A nuclear rotor with a frozen quasiparticle at spin 33/2: bounds from sums of squares

A rigid core with rotational constants a_k = 1, 4, 4 carries a fixed angular momentum j = (0, 0, 9/2). Its energy is Σ a_k (S_k − j_k)², less the constant 81. On the 34 states of S = 33/2, with [S_x, S_y] = iS_z,
H = S_x² + 4 S_y² + 4 S_z² − 36 S_z.
Bound the lowest eigenvalue E.

Bounds are rounded outwards (lower ones down, upper ones up). Gaps and percentages come from the printed numbers, unless stated otherwise.

A coherent state along the unit vector n has ⟨S_x²⟩ = 264 n_x² + 8.25, so ⟨H⟩ = 264 n_x² + 1056 n_y² + 1056 n_z² − 594 n_z + 74.25. At n = (√0.859375, 0, 0.375), E ≤ 226.875. At the unrounded minimum the curvatures of ⟨H⟩/S are 82.50 and 96.00, so harmonic fluctuations would lower its 226.8750 by (√96.00 − √82.50)²/4, to 226.7472 (uncertified). With m the projection on the unrounded best n, the states m = 31/2 and 29/2 lie 89.3 and 174 above m = 33/2, and |⟨33/2|H|29/2⟩| ≈ 4.85. Mixing m ≥ 29/2 gives E ≤ 226.7393 and m ≥ 25/2 gives E ≤ 226.7375.

Berezin–Lieb. H is an integral over coherent-state projectors, which resolve the identity, of a function found by S_x → 17.5 n_x and S_x² → 17.5·18 n_x² − 8.75. So E is at least that function's minimum on the sphere. The function is 315 n_x² + 1260 n_y² + 1260 n_z² − 630 n_z − 78.75. Adding −315 (n² − 1) and completing squares, E ≥ −78.75 + 315 − 315²/945 ≥ 131.250.

Real squares. Adding −1 times the Casimir S_x² + S_y² + S_z² = 288.75 gives H − 288.75 = 3 S_y² + 3 S_z² − 36 S_z. Completing each square, E ≥ 288.75 − 18²/3 ≥ 180.750. Equality would need the sharp values S_y = 0 and S_z = 6, against ΔS_x ΔS_y ≥ |⟨S_z⟩|/2 = 3.

Complex squares are positive too, and bring in the commutators:
A = 0.0003 S_x + 0.03 iS_y, A†A = 0.00000009 S_x² + 0.0009 S_y² − 0.000009 S_z,
B = 3.0003 S_z − 17.985, B†B = 9.00180009 S_z² − 107.920791 S_z + 323.460225.
With −0.9997 times the Casimir,
H − 288.663375 = 0.0003 S_x² + 3.0003 S_y² + 3.0003 S_z² − 36 S_z = A†A/0.0003 + B†B/3.0003 + r S_y² − 17.985²/3.0003,
where r = 3.0003 − 0.03²/0.0003 ≈ 0.00030 > 0. So E ≥ 288.663375 − 17.985²/3.0003 ≥ 180.854.

Diagonalization gives E ≤ 226.737425, which is about 0.138 below the best coherent state's 226.8750. Gaps are shares of that 0.138. The ground state's unrounded moments give ⟨A†A/0.0003⟩ ≈ 23, ⟨B†B/3.0003⟩ ≈ 23 and ⟨r S_y²⟩ ≈ 0.0023. The harmonic estimate is too high by 7.1%. The best sums of squares of polynomials of degree d in the spin give these bounds, beside the (uncertified) moments of their dual solutions. Each row has its own certificate, which isn't printed, so d = 1 can beat the rounded squares above.
d | operators | E ≥ | gap | ⟨S_x²⟩ | ⟨S_y²⟩ | ⟨S_z²⟩ | ⟨S_z⟩ | time
1 | 4 | 180.856702 | 33247% | 252.80 | 0.04 | 35.92 | 5.99 | 20 ms
2 | 9 | 226.686174 | 37% | 234.92 | 7.47 | 46.36 | 6.21 | 50 ms
3 | 16 | 226.737251 | 0.13% | 234.98 | 7.62 | 46.15 | 6.20 | 0.1 s
4 | 25 | 226.737422 | 0.0022% | 234.98 | 7.62 | 46.15 | 6.20 | 0.4 s
exact | – | 226.737424 | – | 234.98 | 7.62 | 46.15 | 6.20 | –

For other spins, with the linear terms multiplied by S/16.5, the energy, that scale and each method's gap are below. The row S = 33/2 uses the figures above, and the others unrounded ones.
S | E ≤ | scale | Berezin–Lieb | real squares | d = 1 | d = 2
4 | 24.624 | 0.123 | 20673% | 8931% | 8860% | 55%
8 | 68.838 | 0.0816 | 58704% | 27245% | 27123% | 84%
33/2 | 226.738 | 0.138 | 69194% | 33324% | 33247% | 37%
33 | 782.102 | 0.252 | 74453% | 36506% | 36462% | 18%
66 | 2878.326 | 0.484 | 77016% | 38108% | 38084% | 8.7%